Bound states of a network with two attractive vertices and four leads

The wires are AB, AC, BH, CD, CE, DF, EG, FG, FH, FI, GJ, IJ of length 1. Half-infinite leads start at A, B, C and G. A continuous ψ has the energy ∫ψ′² + Σαψ(vertex)², with α = −1/2 at D and I; α = 0 at A, B, F and G; α = 1 at C and J; α = 2 at E; α = 3 at H. Count the levels λ = −κ² below the continuum, and bound them.

Bounds on λ and κ are rounded outwards (lower ones down, upper ones up).

For given vertex values, named after the vertices, the least energy is approached with ψ linear on the wires and nearly constant on the leads:

2A² + 2B² + 4C² + 3D²/2 + 4E² + 4F² + 3G² + 5H² + 3I²/2 + 3J² − 2AB − 2AC − 2BH − 2CD − 2CE − 2DF − 2EG − 2FG − 2FH − 2FI − 2GJ − 2IJ
= 2(A − B/2 − C/2)² + (3/2)(B − C/3 − 2H/3)² + (3/2)(D − 2C/3 − 2F/3)² + 4(E − C/4 − G/4)² + (13/3)(H − C/13 − 3F/13)² + (373/156)(C − 116F/373 − 39G/373)² + (1071/373)(F − 134G/357 − 373I/1071)² + (276/119)(G − 67I/414 − 119J/276)² + (1355/1242)(I − 1443J/1355)² + (7217/5420)J².

No square is negative, so nothing lies below zero.

Cutting every wire at its midpoint lowers all levels, and forcing ψ = 0 at a vertex's neighbours raises the lowest. Either way, each attractive vertex is left at the centre of a star, whose κ solves one equation.

vertex | cut star | pinned star
D, I | κ[2 tanh(κ/2)] = 1/2, κ ≤ 0.723 | unbound: Σ1/ℓ = 2 ≥ 1/2

So the stars only exclude levels below −0.523.

With R the inverse of the zero-energy form's matrix, changing one α by −1/Rᵥᵥ makes that form singular, and a level passes through zero.

vertex | α | Rᵥᵥ | the count becomes
A | 0 | 0.9884 | 1 for α < about −1.01
B | 0 | 0.9052 | 1 for α < about −1.10
C | 1 | 0.5386 | 1 for α < about −0.857
D | −1/2 | 1.551 | 1 for α < about −1.14
E | 2 | 369/1031 | 1 for α < −293/369 ≈ −0.794
F | 0 | 0.8304 | 1 for α < about −1.20
G | 0 | 0.7287 | 1 for α < about −1.37
H | 3 | 0.2892 | 1 for α < about −0.458
I | −1/2 | 1.768 | 1 for α < about −1.07
J | 1 | 0.7510 | 1 for α < about −0.332